Raising a lower bound with T1 and T2 operators, a few at a time: one C–H σ bond and one C–Se σ bond of methaneselenol with its C–H5 bond stretched to 1.40 Å

Methaneselenol (CH₄Se, SMILES C[SeH]), with its C–H5 bond stretched from 1.09 to 1.40 Å. Bond lengths in Å: C–Se 1.96. We keep 4 electrons in 4 delocalized RHF/def2-SVP orbitals, named by their main parts, and freeze the other 40. Filled in the mean field: 1 = σ(C–Se) + σ(C–H5), 2 = σ(C–Se) − σ(C–H5). Empty: 3 = σ*(C–Se), 4 = σ*(C–H5).

Let a_p and b_p remove an up and a down electron from orbital p, and E_pq = a_p†a_q + b_p†b_q. Then H = Σ h_pq E_pq + ½ Σ (pq|rs) (E_pq E_rs − δ_qr E_ps) is defined by these rounded integrals, with h_pq = h_qp and (pq|rs) = (qp|rs) = (rs|pq). Any others are set to zero. That can drop small repulsion integrals, apart from their mean field, which we add to h. With that and the rounding, this H is only a model of the active space. Energies are in millihartree.
h11 = −1978, h22 = −1741, h33 = −1256, h44 = −1295, h12 = 29, h13 = −241, h14 = −47, h23 = −52, h24 = 139, h34 = −52
(11|11) = 530, (11|22) = 427, (11|33) = 463, (11|44) = 421, (22|22) = 471, (22|33) = 374, (22|44) = 488, (33|33) = 448, (33|44) = 379, (44|44) = 549
(12|12) = 93, (13|13) = 105, (14|14) = 35, (23|23) = 40, (24|24) = 127, (34|34) = 40
(11|12) = 28, (11|13) = 89, (11|14) = 28, (11|23) = −2, (11|24) = −55, (11|34) = 3, (22|12) = −56, (22|13) = 62, (22|14) = −6, (22|23) = 39, (22|24) = −19, (22|34) = 32, (33|12) = 39, (33|13) = 73, (33|14) = 29, (33|23) = −8, (33|24) = −64, (33|34) = −15, (44|12) = −78, (44|13) = 86, (44|14) = −14, (44|23) = 58, (44|24) = −23, (44|34) = 45
(12|13) = −16, (12|14) = 9, (12|23) = −26, (12|24) = −32, (12|34) = −49, (13|14) = 13, (13|23) = 29, (13|24) = −60, (13|34) = 11, (14|23) = −24, (14|24) = −43, (14|34) = −5, (23|24) = 6, (23|34) = 10, (24|34) = 35

E₀ is the lowest energy of this finite-basis H for 4 electrons with total spin 0. ⟨H⟩ is linear in the moments γ_pq = ⟨E_pq⟩ and Γ(pq|rs) = ⟨E_pq E_rs⟩ − δ_qr γ_ps, the spin-free one- and two-electron reduced density matrices (RDMs). As H is real, we can take the state to be real, with γ_pq = γ_qp and Γ(pq|rs) = Γ(rs|pq) = Γ(qp|sr). Minimizing ⟨H⟩ over all values of the moments that meet a chosen set of necessary conditions is a semidefinite program, and gives a lower bound (the variational 2-RDM method, or bootstrap).

Our operators are the excitations E_pq, the triplet excitations M_pq = √6 b_p†a_q, the singlet pairs S_pq = b_q a_p + b_p a_q, the triplet pairs T_pq = √6 a_q a_p, the hole pairs S† and T†, and c_p = √2 a_p and c†. The square roots only clear fractions. Averaging a state over all directions of its spin leaves γ and Γ unchanged, so we always do so, for trial states too. Then γ and Γ determine the averages of our operators' products, through ⟨a_p†a_q⟩ = γ_pq/2, ⟨a_p†b_r†b_s a_q⟩ = [2Γ(pq|rs) + Γ(ps|rq)]/6 and ⟨a_p†a_r†a_s a_q⟩ = [Γ(pq|rs) − Γ(ps|rq)]/6, and the same with a and b exchanged.

The N-representability conditions that we impose are:
- Sum rules, two for the number of electrons and one for the total spin: Σ γ_pp = 4, Σ_r Γ(pq|rr) = 3γ_pq and Σ_r Γ(pr|rq) = 0.
- The square O†O has ⟨O†O⟩ ≥ 0 for every real combination O of the operators in a chosen basis, so that their moment matrix ⟨A†B⟩ is positive semidefinite. It has a block for each type of operator, and the constant 1 counts as type E. Complete blocks give the P (S, T), Q (S†, T†) and G (E, M) conditions.

For a cubic operator O, the three-body terms cancel in the anticommutator {O†, O} = O†O + OO†, which we take as its square. So ⟨{O†, O}⟩ ≥ 0 is one more condition on the same moments (Erdahl). Cubic operators in the basis get blocks of their own, with entries ⟨{A†, B}⟩. The blocks Ec and Ma hold the products E_pq c_r (spin 1/2) and M_pq a_r (spin 3/2), and if complete they give the T2 condition. Sc and Ta hold S_pq c_r (spin 1/2) and T_pq a_r (spin 3/2), and give T1. Not all are independent, as S_pq c_r + S_qr c_p + S_rp c_q = 0.

This H is small enough to diagonalize, so we do that first. To make a trial state, we take the main kets of the exact lowest state, and optimize and round their amplitudes. This trial state, which we don't normalize, gives an upper bound. In its kets, pq creates the singlet pair a_p†b_q† + a_q†b_p†, and pp creates a_p†b_p†.
ψ = 1000|11 22⟩ − 118|11 44⟩ − 80|22 33⟩ − 40|12 44⟩ − 38|11 33⟩ − 29|12 34⟩ + 27|12 33⟩ − 24|22 44⟩ + 16|13 24⟩ + 16|33 44⟩ − 10|11 34⟩ − 10|22 34⟩ + 4|11 23⟩ − 4|11 24⟩ + 3|13 44⟩ − 2|14 22⟩
Its energy is U ≈ −4954.131, and its correlation energy, counted from its first ket, is 39. The orbitals hold 1.98, 1.96, 0.02 and 0.04 electrons. By the gap we mean U minus the lower bound, and by a gain or loss a rise or fall of the lower bound. We also use E₀ to judge our progress and decide when to stop.

We start with every linear and quadratic operator in the basis. The bound is then −4955.142.

At each step we look for single operators or small groups that would rule out the current minimizer, and shortlist them, mainly by cheap estimates that use ψ. We try each candidate by solving again, and keep the one that raises the bound most per operator. Those that we show or work through are picked afterwards: the winner, and a sample that favours large gains and violations. Choices are made before rounding, and ties or very near ties are broken arbitrarily. Gains, losses and computed bounds follow from the rounded gaps, so a very small gain or loss shows as zero. Moments, matrix entries, weights and other diagnostics are each rounded from unrounded values, so they can disagree in the last digits, or show as zero when small. Numbers are computed in floating point unless they are called proved. Proved bounds are rounded outwards, and the windows between them come from the printed numbers, as do percentages. By the minimizer we mean the optimal moments, taken near their analytic centre if they aren't unique.

The dual solution is a certificate: it writes ⟨H⟩ as the bound plus nonnegative terms, such as weighted squares. A term's slack is its value in ψ, so the slacks add up to the gap and show where the bound, or ψ, falls short. In a tight certificate, an operator's square can therefore have a large weight only if the operator nearly annihilates ψ. A certificate's split into squares isn't unique, so squares that we quote in different places can come from different splits.

Step 1. The gap is 1.011. We try 22 candidates, and show 8.
(a) The minimizer has Γ(44|44) = 0.038 (0.035 in ψ). For A = M41a4, B = M42a3 and C = M42a4,
⟨{A†, A}⟩ = 3γ44 − Γ(11|44) − 2Γ(14|41) − 3Γ(44|44) = 0.020
⟨{A†, B}⟩ = Γ(12|43) − Γ(13|42) = 0.058, ⟨{B†, B}⟩ = 3γ44 + Γ(22|33) − 2Γ(22|44) − Γ(23|32) − Γ(24|42) − 2Γ(33|44) − Γ(34|43) = 0.134
⟨{A†, C}⟩ = −Γ(12|44) − 2Γ(14|42) = 0.002, ⟨{B†, C}⟩ = Γ(22|34) − Γ(23|42) − 3Γ(34|44) = −0.011, ⟨{C†, C}⟩ = 3γ44 − Γ(22|44) − 2Γ(24|42) − 3Γ(44|44) = 0.008
So O = A − 0.4B − 0.4C has ⟨{O†, O}⟩ = −0.0088, against 0.0013 in ψ.
Adding M41a4, M42a3 and M42a4 gains 0.250, though none of them helps alone.
(b) The minimizer has γ44 = 0.0431 (0.0412 in ψ) and Γ(22|44) = 0.0133 (0.0149 in ψ). For A = S23c4,
⟨{A†, A}⟩ = 4 − 2γ22 − 2γ33 − 2γ44 + 2Γ(22|33) + Γ(22|44) + 2Γ(23|32) + Γ(33|44) = −0.0020
So O = A has ⟨{O†, O}⟩ = −0.0020, against 0.0012 in ψ.
Adding S23c4 gains 0.029.
Gains from other candidates: S11c3 and S22c3 → 0.035; S14c3 → 0.002; S14c3, S34c2 and S44c1 → 0.181; S24c3 and S44c1 → 0.092; S33c2 and S34c1 → 0.052; S33c2, S34c2 and S44c2 → 0.054.
We keep M41a4, M42a3 and M42a4. Since M42a3 takes an electron from the nearly empty σ*(C–Se), and its adjoint takes an electron from the nearly empty σ*(C–H5), both nearly annihilate ψ, and its square averages to only 0.13 there. The new certificate has M42a3 in the square of M41a4 − 0.5 M42a4 − 0.46 M42a3, with weight 68, and its cross terms with M42a3 supply −63 of the coefficient −98 of Γ(12|43) in ⟨H⟩.

Step 2. The gap is 0.761. We try 28 candidates, and show 12.
Slack in each block or other part of the certificate, leaving out any that rounds to zero: E 0.43, M 0.16, S 0.04, S† 0.03, T 0.02, T† 0.02, Ma 0.06.
Terms with most slack, taking at most one from each block: the square of E12 − 0.99 E44 − 0.7 E22 + 1.39 + … with weight 90 has 0.20; the square of M22 − 0.99 M33 − 0.83 M24 − 0.7 M12 + … with weight 6.2 has 0.11; the square of M41a4 − 0.5 M42a4 − 0.46 M42a3 with weight 68 has 0.06.
(a) The minimizer has Γ(33|44) = 0.0102 (0.0075 in ψ) and Γ(34|34) = 0.0102 (0.0082 in ψ; coefficient 40 in ⟨H⟩, counting every term with this moment). For A = M41a3, B = M32a4 and C = M42a3,
⟨{A†, A}⟩ = 3γ44 + Γ(11|33) − 2Γ(11|44) − Γ(13|31) − Γ(14|41) − 2Γ(33|44) − Γ(34|43) = 0.0236
⟨{A†, B}⟩ = 0, ⟨{B†, B}⟩ = 3γ33 − 2Γ(22|33) + Γ(22|44) − Γ(23|32) − Γ(24|42) − 2Γ(33|44) − Γ(34|43) = 0.023
⟨{A†, C}⟩ = Γ(12|33) − 2Γ(12|44) − Γ(13|32) − Γ(14|42) = −0.0510, ⟨{B†, C}⟩ = −3Γ(34|34) = −0.0307, ⟨{C†, C}⟩ = 3γ44 + Γ(22|33) − 2Γ(22|44) − Γ(23|32) − Γ(24|42) − 2Γ(33|44) − Γ(34|43) = 0.132
So O = A + 0.6B + 0.5C has ⟨{O†, O}⟩ = −0.0045, against 0.0011 in ψ.
Adding M32a4 and M41a3 gains 0.236, and separately they gain 0.078 and 0.061.
(b) The minimizer has Γ(14|41) = −0.0371 (−0.0360 in ψ; coefficient 35 in ⟨H⟩) and Γ(44|44) = 0.0366 (0.0348 in ψ). For A = M11a2 and B = M42a4,
⟨{A†, A}⟩ = 3γ11 − 3Γ(11|11) − Γ(11|22) − 2Γ(12|21) = 0.0006
⟨{A†, B}⟩ = Γ(11|44) + 2Γ(14|41) = −0.0079, ⟨{B†, B}⟩ = 3γ44 − Γ(22|44) − 2Γ(24|42) − 3Γ(44|44) = 0.009
So O = A + 0.6B has ⟨{O†, O}⟩ = −0.0056, against 0.00055 in ψ.
Adding M11a2 gains 0.080.
Gains from other candidates: M23a4 → 0.042; M31a3 → 0.025; M31a4 and M41a3 → 0.227; M31a4, M41a3 and M43a4 → 0.251; M32a3, M32a4 and M41a3 → 0.268; M33a4 → 0.005; M41a2 → 0.018; M41a3 → 0.061; S13c4 and S14c3 → 0.041; S23c4 → 0.011.
We keep M32a4 and M41a3. Since M41a3 takes an electron from the nearly empty σ*(C–Se), and its adjoint puts an electron into the nearly full σ(C–Se) + σ(C–H5), both nearly annihilate ψ, and its square averages to only 0.025 there. The new certificate has M41a3 in the square of M41a4 − 0.65 M42a3 − 0.54 M42a4 − 0.38 M41a3 + …, with weight 63, and its cross terms with M41a3 supply −63 of the coefficient −156 of Γ(12|44) in ⟨H⟩.

In tables, O combines the new operators, and perhaps some already in the basis, so that its square has a negative average at the minimizer.

Step 3. The gap is 0.525. We try 28 candidates, and show 8.
Slack by part: E 0.34, M 0.02, S 0.03, S† 0.03, T 0.02, T† 0.02, Ma 0.07.
Terms with most slack: the square of E24 − 0.62 E14 + 0.44 E44 − 0.71 + … with weight 165 has 0.16; the square of M41a4 − 0.67 M42a4 − 0.67 M42a3 − 0.37 M41a3 + … with weight 61 has 0.05.
The minimizer has Γ(22|24) = −0.018 (−0.008 in ψ; coefficient −38 in ⟨H⟩) and Γ(22|34) = 0.0078 (0.0059 in ψ; coefficient 64 in ⟨H⟩). For A = M42a4, B = M32a4, C = M22a4 and D = M42a3,
⟨{A†, A}⟩ = 3γ44 − Γ(22|44) − 2Γ(24|42) − 3Γ(44|44) = 0.01153
⟨{A†, B}⟩ = 3γ34 − 2Γ(22|34) − Γ(23|42) − 3Γ(34|44) = −0.01223, ⟨{B†, B}⟩ = 3γ33 − 2Γ(22|33) + Γ(22|44) − Γ(23|32) − Γ(24|42) − 2Γ(33|44) − Γ(34|43) = 0.02201
⟨{A†, C}⟩ = 3γ24 − 3Γ(22|24) − 3Γ(24|44) = 0.0015, ⟨{B†, C}⟩ = 3γ23 − 3Γ(22|23) − 2Γ(23|44) − Γ(24|43) = 0.0019, ⟨{C†, C}⟩ = 3γ22 − 3Γ(22|22) − Γ(22|44) − 2Γ(24|42) = 0.022
⟨{A†, D}⟩ = Γ(22|34) − Γ(23|42) − 3Γ(34|44) = −0.0103, ⟨{B†, D}⟩ = −3Γ(34|34) = −0.0226, ⟨{C†, D}⟩ = −3Γ(24|34) = 0.0064, ⟨{D†, D}⟩ = 3γ44 + Γ(22|33) − 2Γ(22|44) − Γ(23|32) − Γ(24|42) − 2Γ(33|44) − Γ(34|43) = 0.133
So O = A + 0.8B − 0.2C + 0.2D has ⟨{O†, O}⟩ = −0.00082, against 0.0031 in ψ.
Adding M22a4 gains 0.037.
Other candidates:
add | O | ⟨{O†, O}⟩ | in ψ | gain
M12a4 | M42a4 + 0.8 M32a4 + 0.2 M12a4 + 0.2 M42a3 | −0.00048 | 0.0027 | 0.013
M21a4 | M41a4 − 0.7 M41a3 − 0.7 M42a3 + 0.1 M21a4 | −0.0011 | 0.0013 | 0.047
M22a3 | M41a4 − 0.5 M42a3 − 0.5 M42a4 + 0.13 M22a3 | −0.00045 | 0.0013 | 0.021
M23a4 | M42a4 + 0.9 M32a4 − 0.04 M23a4 | −0.0018 | 0.0013 | 0.041
M32a3 | M42a4 + 0.7 M32a3 | −0.0013 | 0.00023 | 0.032
M41a2 | M41a4 − 0.7 M41a3 − 0.7 M42a3 + 0.02 M41a2 | −0.0011 | 0.0020 | 0.042
S14c2, S23c4, S24c3 | S23c4 + 0.4 S14c2 − 0.3 S24c3 | −0.0034 | 0.00079 | 0.021
We keep M21a4, which takes two electrons from σ(C–Se) + σ(C–H5) and σ*(C–H5) and puts one into σ(C–Se) − σ(C–H5).

Step 4. The gap is 0.478. We try 25 candidates, and show 10.
(a) The minimizer has Γ(14|41) = −0.0373 (−0.0360 in ψ; coefficient 35 in ⟨H⟩). For A = M11a2 and B = M42a4,
⟨{A†, A}⟩ = 3γ11 − 3Γ(11|11) − Γ(11|22) − 2Γ(12|21) = 0.0008
⟨{A†, B}⟩ = Γ(11|44) + 2Γ(14|41) = −0.0067, ⟨{B†, B}⟩ = 3γ44 − Γ(22|44) − 2Γ(24|42) − 3Γ(44|44) = 0.012
So O = A + 0.5B has ⟨{O†, O}⟩ = −0.0029, against 0.00042 in ψ.
Adding M11a2 gains 0.058.
(b) The minimizer has Γ(22|34) = 0.0079 (0.0059 in ψ; coefficient 64 in ⟨H⟩) and Γ(33|44) = 0.0094 (0.0075 in ψ). For A = M42a4, B = M32a4 and C = M23a4,
⟨{A†, A}⟩ = 3γ44 − Γ(22|44) − 2Γ(24|42) − 3Γ(44|44) = 0.0123
⟨{A†, B}⟩ = 3γ34 − 2Γ(22|34) − Γ(23|42) − 3Γ(34|44) = −0.0125, ⟨{B†, B}⟩ = 3γ33 − 2Γ(22|33) + Γ(22|44) − Γ(23|32) − Γ(24|42) − 2Γ(33|44) − Γ(34|43) = 0.0215
⟨{A†, C}⟩ = −3Γ(23|24) = 0.053, ⟨{B†, C}⟩ = −3Γ(23|23) = 0.199, ⟨{C†, C}⟩ = 3γ22 − 2Γ(22|33) − 2Γ(22|44) − Γ(23|32) − Γ(24|42) + Γ(33|44) − Γ(34|43) = 5.80
So O = A + 0.9B − 0.04C has ⟨{O†, O}⟩ = −0.0021, against 0.0013 in ψ.
Adding M23a4 gains 0.062.
(c) The minimizer has Γ(14|41) = −0.0373 (−0.0360 in ψ; coefficient 35 in ⟨H⟩) and γ44 = 0.0424 (0.0412 in ψ). For A = S13c4 and B = S34c1,
⟨{A†, A}⟩ = 4 − 2γ11 − 2γ33 − 2γ44 + 2Γ(11|33) + Γ(11|44) + 2Γ(13|31) + Γ(33|44) = 0.0142
⟨{A†, B}⟩ = −2 + γ11 + γ33 + γ44 − Γ(11|33) − Γ(13|31) + Γ(14|41) − Γ(33|44) − Γ(34|43) = −0.0200, ⟨{B†, B}⟩ = 4 − 2γ11 − 2γ33 − 2γ44 + Γ(11|33) + Γ(11|44) + 2Γ(33|44) + 2Γ(34|43) = 0.0257
So O = A + 0.8B has ⟨{O†, O}⟩ = −0.0014, against 0.00020 in ψ.
Adding S13c4 and S34c1 gains 0.027, though neither helps alone.
Gains from other candidates: M12a4 → 0.000; M13a4 → 0.054; M31a3 → 0.029; M32a3 → 0.058; M33a4 → 0.006; M43a4 → 0.047; S12c4, S23c4 and S24c3 → 0.022.
We keep M23a4, which takes two electrons from σ*(C–Se) and σ*(C–H5) and puts one into σ(C–Se) − σ(C–H5).

Step 5. The gap is 0.416. We try 25 candidates, and show 9.
(a) For A = M21a2 and B = M42a3,
⟨{A†, A}⟩ = 3γ22 − Γ(11|22) − 2Γ(12|21) − 3Γ(22|22) = −0.0001
⟨{A†, B}⟩ = Γ(12|43) + 2Γ(13|42) = −0.018, ⟨{B†, B}⟩ = 3γ44 + Γ(22|33) − 2Γ(22|44) − Γ(23|32) − Γ(24|42) − 2Γ(33|44) − Γ(34|43) = 0.13
So O = A + 0.1B has ⟨{O†, O}⟩ = −0.0024, against 0.00080 in ψ.
Adding M21a2 gains 0.098.
(b) The minimizer has Γ(14|41) = −0.0372 (−0.0360 in ψ; coefficient 35 in ⟨H⟩). For A = M11a2 and B = M42a4,
⟨{A†, A}⟩ = 3γ11 − 3Γ(11|11) − Γ(11|22) − 2Γ(12|21) = 0.0006
⟨{A†, B}⟩ = Γ(11|44) + 2Γ(14|41) = −0.0071, ⟨{B†, B}⟩ = 3γ44 − Γ(22|44) − 2Γ(24|42) − 3Γ(44|44) = 0.013
So O = A + 0.5B has ⟨{O†, O}⟩ = −0.0033, against 0.00042 in ψ.
Adding M11a2 gains 0.068.
(c) The minimizer has Γ(33|44) = 0.0098 (0.0075 in ψ) and Γ(33|33) = 0.0193 (0.0185 in ψ). For A = M33a4, B = M41a4, C = M42a3 and D = M42a4,
⟨{A†, A}⟩ = 3γ33 − 3Γ(33|33) − Γ(33|44) − 2Γ(34|43) = 0.0001
⟨{A†, B}⟩ = −2Γ(13|34) − Γ(14|33) = −0.0003, ⟨{B†, B}⟩ = 3γ44 − Γ(11|44) − 2Γ(14|41) − 3Γ(44|44) = 0.0274
⟨{A†, C}⟩ = 3Γ(24|34) = −0.0046, ⟨{B†, C}⟩ = Γ(12|43) − Γ(13|42) = 0.0566, ⟨{C†, C}⟩ = 3γ44 + Γ(22|33) − 2Γ(22|44) − Γ(23|32) − Γ(24|42) − 2Γ(33|44) − Γ(34|43) = 0.1335
⟨{A†, D}⟩ = −2Γ(23|34) − Γ(24|33) = 0.0003, ⟨{B†, D}⟩ = −Γ(12|44) − 2Γ(14|42) = 0.0011, ⟨{C†, D}⟩ = Γ(22|34) − Γ(23|42) − 3Γ(34|44) = −0.0111, ⟨{D†, D}⟩ = 3γ44 − Γ(22|44) − 2Γ(24|42) − 3Γ(44|44) = 0.013
So O = A − 0.7B + 0.4C + 0.3D has ⟨{O†, O}⟩ = −0.0018, against 0.0038 in ψ.
Adding M33a4 gains 0.009.
Gains from other candidates: M13a4 → 0.060; M31a3 → 0.098; M43a4 → 0.047; S23c4 → 0.009; S23c4 and S34c2 → 0.036; S24c3 and S34c2 → 0.036.
We keep M21a2, which takes two electrons from σ(C–Se) + σ(C–H5) and σ(C–Se) − σ(C–H5) and puts one into σ(C–Se) − σ(C–H5). The new certificate has M21a2 in the square of M21a2 + 0.72 M42a4 − 0.54 M41a3 − 0.18 M42a3 + …, with weight 53, and its cross terms with M21a2 supply −38 of the coefficient −120 of Γ(13|42) in ⟨H⟩.

Step 6. The gap is 0.318. We try 22 candidates, and show 9.
Slack by part: E 0.228, M 0.012, S 0.023, S† 0.020, T 0.005, T† 0.005, Ma 0.025.
(a) The minimizer has Γ(33|33) = 0.0193 (0.0185 in ψ) and Γ(44|44) = 0.0352 (0.0348 in ψ). For A = M42a4 and B = M32a3,
⟨{A†, A}⟩ = 3γ44 − Γ(22|44) − 2Γ(24|42) − 3Γ(44|44) = 0.01067
⟨{A†, B}⟩ = −Γ(33|44) − 2Γ(34|43) = −0.01686, ⟨{B†, B}⟩ = 3γ33 − Γ(22|33) − 2Γ(23|32) − 3Γ(33|33) = 0.0254
So O = A + 0.7B has ⟨{O†, O}⟩ = −0.00049, against 0.00023 in ψ.
Adding M32a3 gains 0.040.
(b) The minimizer has Γ(23|43) = 0.0015 (0.0004 in ψ; coefficient 20 in ⟨H⟩) and Γ(44|44) = 0.0352 (0.0348 in ψ). For A = M43a4, B = M21a4 and C = M32a4,
⟨{A†, A}⟩ = 3γ44 − Γ(33|44) − 2Γ(34|43) − 3Γ(44|44) = 0.0025
⟨{A†, B}⟩ = −Γ(12|43) − 2Γ(13|42) = 0.0195, ⟨{B†, B}⟩ = 3γ22 − 2Γ(11|22) + Γ(11|44) − Γ(12|21) − Γ(14|41) − 2Γ(22|44) − Γ(24|42) = 0.123
⟨{A†, C}⟩ = −3Γ(23|43) = −0.0045, ⟨{B†, C}⟩ = −3Γ(12|32) = 0.000, ⟨{C†, C}⟩ = 3γ33 − 2Γ(22|33) + Γ(22|44) − Γ(23|32) − Γ(24|42) − 2Γ(33|44) − Γ(34|43) = 0.024
So O = A − 0.2B + 0.2C has ⟨{O†, O}⟩ = −0.0012, against 0.0010 in ψ.
Adding M43a4 gains 0.052.
(c) The minimizer has Γ(14|41) = −0.0368 (−0.0360 in ψ; coefficient 35 in ⟨H⟩) and γ44 = 0.0416 (0.0412 in ψ). For A = S14c2, B = S24c1 and C = S12c3,
⟨{A†, A}⟩ = 4 − 2γ11 − 2γ22 − 2γ44 + Γ(11|22) + 2Γ(11|44) + 2Γ(14|41) + Γ(22|44) = 0.0042
⟨{A†, B}⟩ = −2 + γ11 + γ22 + γ44 − Γ(11|44) + Γ(12|21) − Γ(14|41) − Γ(22|44) − Γ(24|42) = 0.0078, ⟨{B†, B}⟩ = 4 − 2γ11 − 2γ22 − 2γ44 + Γ(11|22) + Γ(11|44) + 2Γ(22|44) + 2Γ(24|42) = 0.0190
⟨{A†, C}⟩ = γ34 − Γ(11|34) − Γ(13|41) + Γ(23|42) = −0.0065, ⟨{B†, C}⟩ = γ34 + Γ(13|41) − Γ(22|34) − Γ(23|42) = 0.0066, ⟨{C†, C}⟩ = 4 − 2γ11 − 2γ22 − 2γ33 + 2Γ(11|22) + Γ(11|33) + 2Γ(12|21) + Γ(22|33) = 0.039
So O = A − 0.5B + 0.2C has ⟨{O†, O}⟩ = −0.0012, against 0.00030 in ψ.
Adding S12c3, S14c2 and S24c1 gains 0.027, though none of them helps alone.
Gains from other candidates: M11a2 → 0.040; M13a4 → 0.020; M22a3 → 0.023; M22a4 → 0.007; M31a4 → 0.022; S13c4 and S14c3 → 0.020.
We keep M43a4, which takes two electrons from σ*(C–Se) and σ*(C–H5) and puts one into σ*(C–H5).

Step 7. The gap is 0.266. We try 22 candidates, and show 9.
Terms with most slack: the square of E24 − 0.91 E13 + 0.35 E44 − 0.59 + … with weight 116 has 0.10.
add | O | ⟨{O†, O}⟩ | in ψ | gain
M11a3 | M21a2 − 0.5 M41a3 + 0.5 M42a4 + 0.3 M43a4 + 0.2 M11a3 | −0.00042 | 0.00064 | 0.016
M11a3, M21a3 | M21a2 + 0.8 M11a3 − 0.6 M21a3 − 0.5 M41a3 + 0.5 M42a4 + 0.2 M21a4 | −0.0027 | 0.0018 | 0.045
M12a4 | M42a4 + 0.9 M32a4 + 0.6 M12a4 + 0.3 M41a4 + 0.2 M21a4 − 0.03 M23a4 | −0.00092 | 0.0012 | 0.009
M13a4 | M41a4 + 0.9 M41a3 − 0.8 M42a4 + 0.53 M32a4 − 0.03 M13a4 | −0.00082 | 0.00018 | 0.017
M21a3, M22a3 | M21a2 − 0.8 M22a3 − 0.7 M21a3 + 0.4 M21a4 + 0.4 M41a4 | −0.0019 | 0.0014 | 0.045
M22a3 | M21a2 − 0.5 M41a3 + 0.5 M42a4 + 0.4 M43a4 − 0.2 M22a3 | −0.00039 | 0.00064 | 0.016
M22a4 | M32a4 + 0.9 M42a4 + 0.6 M41a3 + 0.36 M42a3 − 0.2 M22a4 − 0.03 M23a4 | −0.00041 | 0.00050 | 0.012
M31a4 | M43a4 + 0.7 M32a4 − 0.4 M41a3 − 0.3 M31a4 − 0.15 M21a4 | −0.0010 | 0.00082 | 0.016
M33a4 | M41a4 − 0.8 M21a2 − 0.7 M42a4 − 0.6 M42a3 − 0.5 M33a4 + 0.05 M21a4 | −0.00068 | 0.0011 | 0.009
We keep M11a3 and M21a3. The new certificate has M11a3 in the square of M43a4 − 0.81 M41a4 + 0.53 M41a3 − 0.34 M11a3 − 0.29 M21a4 + …, with weight 73, and its cross terms with M11a3 supply −29 of the coefficient −98 of Γ(12|43) in ⟨H⟩.

Step 8. The gap is 0.221. We try 19 candidates, and show 5.
Slack by part: E 0.137, M 0.027, S 0.020, S† 0.012, T 0.002, T† 0.002, Ma 0.021.
add | O | ⟨{O†, O}⟩ | in ψ | gain
M11a2 | M11a2 − 0.6 M11a3 + 0.6 M21a3 − 0.4 M32a4 − 0.2 M21a4 − 0.1 M42a3 | −0.0031 | 0.00059 | 0.028
M11a4 | M11a3 + 0.8 M11a4 + 0.8 M41a4 + 0.6 M21a4 − 0.5 M42a4 − 0.4 M42a3 | −0.0018 | 0.00075 | 0.017
M22a4 | M43a4 − 0.6 M22a4 + 0.5 M11a3 + 0.2 M21a4 + 0.1 M32a4 | −0.00045 | 0.00021 | 0.020
M31a4 | M21a2 − M41a3 − 0.5 M31a4 + 0.5 M32a4 − 0.4 M41a4 | −0.0024 | 0.00033 | 0.045
S12c4, S13c2, S22c3 | S13c2 + 0.9 S12c4 − 0.5 S22c3 | −0.00061 | 0.00072 | 0.004
We keep M31a4, which takes two electrons from σ(C–Se) + σ(C–H5) and σ*(C–H5) and puts one into σ*(C–Se). The new certificate has M31a4 in the square of M41a3 − 0.69 M21a2 + 0.65 M42a4 + 0.34 M31a4 + …, with weight 69, and its cross terms with M31a4 supply −61 of the coefficient −98 of Γ(12|43) in ⟨H⟩.

Step 9. The gap is 0.176. We try 21 candidates, and show 10.
Terms with most slack: the square of E13 − 0.37 E24 + 0.29 E23 + 0.11 E31 + … with weight 288 has 0.079; the square of M24 − 0.77 M14 − 0.36 M13 + 0.28 M23 + … with weight 41 has 0.019.
add | O | ⟨{O†, O}⟩ | in ψ | gain
M11a2 | M11a2 − M21a2 + 0.5 M41a3 − 0.4 M11a3 + 0.3 M21a3 − 0.13 M21a4 | −0.00039 | 0.00050 | 0.010
M11a2, M12a3 | M11a2 + 0.3 M21a3 − 0.16 M31a4 + 0.1 M12a3 − 0.1 M41a4 | −0.00034 | 0.00031 | 0.024
M11a2, M12a3, M22a4 | M11a2 + 0.7 M11a3 + 0.6 M22a4 + 0.4 M12a3 + 0.4 M42a4 | −0.0010 | 0.00038 | 0.036
M11a2, M12a3, M32a3 | M11a2 + 0.4 M21a3 + 0.4 M32a3 − 0.3 M31a4 + 0.17 M12a3 − 0.1 M42a3 | −0.00065 | 0.00069 | 0.024
M11a4 | M42a4 − 0.9 M11a3 − 0.75 M11a4 − 0.6 M32a4 − 0.5 M21a4 + 0.5 M31a4 | −0.00044 | 0.00065 | 0.005
M12a3, M32a3 | M32a3 + 0.7 M42a4 + 0.3 M21a3 − 0.2 M31a4 + 0.13 M12a3 − 0.08 M42a3 | −0.00029 | 0.00041 | 0.024
M13a4 | M41a3 + 0.95 M41a4 − 0.4 M42a4 + 0.3 M31a4 − 0.024 M13a4 | −0.00018 | 0.000075 | 0.005
M22a4 | M21a2 + 0.6 M11a3 − 0.6 M22a4 − 0.43 M41a3 + 0.35 M21a4 − 0.13 M31a4 | −0.00025 | 0.00032 | 0.009
M32a3 | M32a3 + 0.8 M42a4 − 0.7 M21a2 − 0.4 M41a4 − 0.21 M31a4 | −0.00015 | 0.00015 | 0.010
M33a4 | M33a4 + 0.8 M42a4 − 0.4 M11a3 + 0.25 M31a4 − 0.1 M21a4 − 0.02 M23a4 | −0.00080 | 0.00027 | 0.006
We keep M11a2 and M12a3.

Step 10. The gap is 0.152. We try 12 candidates.
As a check, we then solve for each operator not yet in block Ma, with these gains: M11a4 → 0.004; M12a4 → 0.005; M13a4 → 0.017; M22a3 → 0.000; M22a4 → 0.012; M31a2 → 0.014; M31a3 → 0.000; M32a3 → 0.000; M33a4 → 0.015; M41a2 → 0.006.
The best of these is also the best of our candidates. We keep M13a4, which takes two electrons from σ*(C–Se) and σ*(C–H5) and puts one into σ(C–Se) + σ(C–H5).

Step 11. The gap is 0.135. We try 11 candidates, and show 6.
add | O | ⟨{O†, O}⟩ | in ψ | gain
M11a4, M31a2, M31a3 | M21a2 − 0.8 M21a3 − 0.6 M31a3 − 0.2 M12a3 + 0.1 M11a4 + 0.03 M31a2 | −0.00079 | 0.00086 | 0.027
M12a4 | M11a2 − 0.9 M43a4 − 0.4 M12a4 + 0.3 M41a3 + 0.3 M41a4 − 0.016 M13a4 | −0.00029 | 0.00036 | 0.008
M12a4, M31a2 | M21a2 + 0.9 M43a4 + 0.6 M12a4 − 0.4 M21a3 + 0.14 M42a3 + 0.03 M31a2 | −0.00077 | 0.00058 | 0.026
M22a4 | M22a4 − 0.6 M42a4 − 0.44 M32a4 − 0.3 M21a4 + 0.28 M12a3 + 0.03 M23a4 | −0.00030 | 0.00056 | 0.008
M31a2 | M21a2 − 0.6 M21a3 + 0.4 M41a4 − 0.13 M12a3 + 0.02 M31a2 | −0.00026 | 0.00048 | 0.016
M33a4 | M32a4 + M33a4 − 0.4 M31a4 − 0.3 M41a3 + 0.2 M12a3 − 0.02 M23a4 | −0.00057 | 0.00052 | 0.014
We keep M31a2, which takes two electrons from σ(C–Se) + σ(C–H5) and σ(C–Se) − σ(C–H5) and puts one into σ*(C–Se).

Step 12. The gap is 0.119. We try 8 candidates, and show 4.
Slack by part: E 0.065, M 0.003, S 0.021, S† 0.023, Ma 0.007.
Terms with most slack: the square of E13 − 0.64 E24 + 0.39 E23 − 0.14 E42 + … with weight 155 has 0.061; the square of S44 + 0.91 S34 − 0.31 S33 − 0.16 S12 + … with weight 103 has 0.016; the square of S11† − 0.7 S12† + 0.25 S22† + 0.11 S13† + … with weight 40 has 0.015.
add | O | ⟨{O†, O}⟩ | in ψ | gain
M11a4 | M21a2 + 0.8 M11a4 + 0.4 M41a4 − 0.32 M12a3 + 0.25 M21a4 + 0.01 M31a2 | −0.00044 | 0.00042 | 0.011
M11a4, M31a3, M33a4 | M21a2 − M33a4 − 0.5 M31a3 − 0.2 M12a3 + 0.1 M11a4 + 0.01 M31a2 | −0.00059 | 0.00047 | 0.012
M12a4 | M11a2 − 0.4 M12a4 − 0.13 M21a4 − 0.12 M31a4 − 0.04 M42a3 − 0.01 M13a4 | −0.00019 | 0.00038 | 0.010
M33a4 | M33a4 − 0.8 M41a3 − 0.8 M41a4 − 0.3 M31a4 + 0.16 M12a3 + 0.01 M13a4 | −0.0011 | 0.00029 | 0.010
We keep M11a4, which takes two electrons from σ(C–Se) + σ(C–H5) and σ*(C–H5) and puts one into σ(C–Se) + σ(C–H5). The new certificate has M11a4 in the square of M11a3 + 0.53 M41a4 − 0.51 M21a3 + 0.45 M11a4 + 0.4 M21a4 + …, with weight 54, and its cross terms with M11a4 supply −38 of the coefficient −156 of Γ(12|44) in ⟨H⟩.

Step 13. The gap is 0.108. We try 5 candidates, and show 1.
add | O | ⟨{O†, O}⟩ | in ψ | gain
M12a4 | (no short one found with round coefficients and a sizeable violation) | – | – | 0.004
We keep M12a4, which takes two electrons from σ(C–Se) − σ(C–H5) and σ*(C–H5) and puts one into σ(C–Se) + σ(C–H5).

With 18 operators added, the bound is −4954.235 and the gap is 0.104. We stop here, after trying two more steps and undoing them, because they gain little per operator. The first one's best candidate, M41a2, would gain only 0.001. Adding many operators at once and pruning them gives no better small group.

Gains from completing one block: Ec → 0.085; Ma → 0.002; Sc → 0.002; Ta → 0.000.
Completing every cubic block would leave a gap of 0.018.

Call an orbital full if it holds over 1.5 electrons in ψ, empty if under 0.5, and otherwise half-full. This is what the bound loses when a whole class of operators is taken out of the basis, leaving aside the constant and any linear operators:
block | takes electrons from | puts them into | operators | loss
Ma | full, full | full | 2 | 0.068
Ma | empty, full | full | 6 | 0.129
Ma | empty, empty | full | 2 | 0.026
Ma | full, full | empty | 1 | 0.017
Ma | empty, full | empty | 6 | 0.208
Ma | empty, empty | empty | 1 | 0.014

The sum-of-squares certificate for the conditions that we chose, rounded to rational numbers and verified in exact arithmetic, proves E₀ ≥ −4954.236. These are some of its main squares:
weight | operator | slack
170 | S44 + 0.36 S34 + 0.15 S33 + 0.13 S22 + … | 0.011
135 | M41a4 + 0.63 M11a2 + 0.5 M21a2 − 0.45 M42a4 + … | 0.002
74 | M43a4 + 0.43 M11a3 − 0.34 M42a4 + 0.34 M12a4 + … | 0.001
54 | M21a2 − 0.91 M11a2 + 0.62 M42a4 + 0.33 M32a4 + … | 0.002
53 | M41a3 + 0.41 M42a3 − 0.35 M11a3 + 0.34 M21a3 + … | 0.001
16 | M11a3 − 0.63 M21a3 + 0.36 M21a4 + 0.22 M12a4 + … | 0.0003
To see why S44 and S22 go together, note that S44|11 44⟩ = S22|11 22⟩. These kets have amplitudes −118 and 1000 in ψ, so they cancel in S44 + 0.12 S22. Its square averages to 0.015 in ψ, against 0.070 for S44 alone.

With the trial state, we have proved −4954.236 ≤ E₀ ≤ −4954.130, a window of 0.106, or 0.27% of ψ's correlation energy. Our earlier diagonalization gave E₀ ≈ −4954.146, so the lower bound is off by 0.090 and the upper by 0.016.